⁶⁰Zn in the p3/2–f5/2–p1/2 shell model with a contact force, spin 2

⁶⁰Zn is modelled as two protons and two neutrons outside an inert ⁵⁶Ni core, in the finite basis of the orbits 1p3/2, 0f5/2 and 1p1/2 at ε = 0, 0.8 and 1.1 MeV. They interact only through the contact force −C b³ δ(r₁ − r₂), for oscillator orbitals of length b, with C = 60 MeV. Bound E, the lowest of the 143 levels with spin I = 2.

Bounds are rounded outwards (lower ones down, upper ones up). Gaps come from the printed numbers.

Diagonal elements of the interaction V, in MeV:
p3/2–p3/2, J = 0…3: −2.16, −1.30, −0.43, −1.30
p3/2–f5/2, J = 1…4: −1.48, −0.59, −0.31, −0.59 (T = 0) and 0, −0.14, 0, −0.47 (T = 1)
p3/2–p1/2, J = 1, 2: −2.16, −1.30 (T = 0) and 0, −0.86 (T = 1)
f5/2–f5/2, J = 0…5: −2.19, −1.19, −0.50, −0.67, −0.21, −1.04
f5/2–p1/2, J = 2, 3: −0.33, −0.82 (T = 0) and −0.49, 0 (T = 1)
p1/2–p1/2, J = 0, 1: −1.08, −1.08
Between J = 0 pairs in p3/2, f5/2, p1/2, V ≈ [−2.16, −1.01, −1.53; −1.01, −2.19, −0.71; −1.53, −0.71, −1.08].

Average over all determinants of protons (p3/2)², neutrons (p3/2)². Pair counts times means of the unrounded V, isospin 0 then 1, are 2.5·(−1.296) + 3.5·(−0.720) for p3/2–p3/2. With Σε = 0, this centroid, taken without regard to spin, is −5.76.

H is the sum over 6 pairs of V + (ε₁ + ε₂)/3, whose lowest eigenvalues, with their (J, T), are at least −3.750 (0, 1), −3.170 (1, 0), −1.620 (1, 0) and −1.319 (3, 0). So E ≥ 6·(−3.750) ≥ −22.50. By Yang's bound one pair state holds at most 4·22/(2·24) = 11/6 pairs, so filling the multiplets gives E ≥ (11/2)·(−3.750) + (1/2)·(−3.170) ≥ −22.21.

Minimizing ⟨H⟩ over two-body density matrices that obey necessary conditions gives a lower bound. Coupled to good angular momentum, the matrix has 63 entries, with ⟨I²⟩ = 6 (which fixes the spin only on average). D, Q and G require ⟨O†O⟩ ≥ 0 for O = aa, a†a† and a†a, and T1 and T2 require ⟨O†O + OO†⟩ ≥ 0 for a†a†a† and a†a†a, in blocks labelled by the rank and isospin of O. Where a row's optimum clearly violates a block not yet imposed, one is named.
conditions | blocks, largest size | E ≥ | gap | violated eigenvalue | time
D | 10, 5 | −17.26 | 103% | G(1, 0): −0.44 | 40 ms
DQ | 20, 5 | −17.26 | 103% | G(1, 0): −0.44 | 70 ms
DG | 22, 8 | −13.51 | 37% | T2(3/2, 1/2): −0.056 | 70 ms
DQG | 32, 8 | −13.51 | 37% | T2(3/2, 1/2): −0.056 | 80 ms
+T1 | 45, 22 | −13.51 | 37% | T2(3/2, 1/2): −0.056 | 0.2 s
+T2 | 60, 66 | −12.96 | 27% | – | 1 s
From above, diagonalization (497 states, 30 ms) gives −11.43. So −12.96 ≤ E ≤ −11.43 MeV, with the lower bound from the +T2 row, whose own certificate isn't printed. Gaps to that upper bound are shares of 5.67 MeV, the trial state's gain below the centroid.

In the trial state, the DQG certificate's squares make up its gap of 2.08 MeV (G 93%, D 7%). Of its 12 G blocks, these matter most. Listed, from unrounded values, are the lowest eigenvalue at the DQ optimum, the MeV lost if the block is dropped, its squares' value in the trial state, and the main transitions in its leading square.
block | eigenvalue | loss | value | transitions
(1, 0) | −0.44 | 2.2 | 1.38 | 35% p1/2→p3/2, 25% p1/2→p1/2, 21% p3/2→p3/2
(0, 1) | −0.10 | 0.42 | 0.004 | 65% f5/2→f5/2, 22% p3/2→p3/2, 13% p1/2→p1/2
(2, 0) | −0.42 | 0.14 | 0.23 | 62% f5/2→p1/2, 21% f5/2→p3/2, 14% p1/2→f5/2
(1, 1) | −0.10 | 0.066 | 0.03 | 74% f5/2→f5/2, 10% p3/2→p3/2, 10% p1/2→p3/2
(4, 0) | −0.10 | 0.064 | 0.24 | 88% f5/2→p3/2, 12% p3/2→f5/2

The orbits' occupations (uncertified), and the number of pairs in the fullest J = 0 isotriplet:
optimum | p3/2 | f5/2 | p1/2 | pairs
DQ | 1.75 | 1.46 | 0.79 | 4.47
DQG | 2.71 | 0.51 | 0.78 | 2.13
+T1 | 2.71 | 0.51 | 0.78 | 2.13
+T2 | 2.77 | 0.41 | 0.81 | 1.73
diagonalization | 2.94 | 0.12 | 0.95 | 1.16

The lowest level of each of these spins, with the same H, has these two lower bounds and upper bound:
I | DQG | +T2 | E ≤
0 | −13.93 | −13.59 | −13.52
2 | −13.51 | −12.96 | −11.43
4 | −11.78 | −10.94 | −8.20
6 | −8.29 | −7.63 | −4.73
8 | −2.99 | −2.83 | −2.82
Above the I = 0 level, I = 2 lies at 0.56 to 2.16, I = 4 lies at 2.58 to 5.39 and I = 6 lies at 5.89 to 8.86 MeV, and I = 8 lies above it too. A mixture of the I = 0 and 8 trial states has the same ⟨I²⟩ as I = 2 and an energy of at most −12.62, so no further positivity condition could lift that spin's bound above that energy.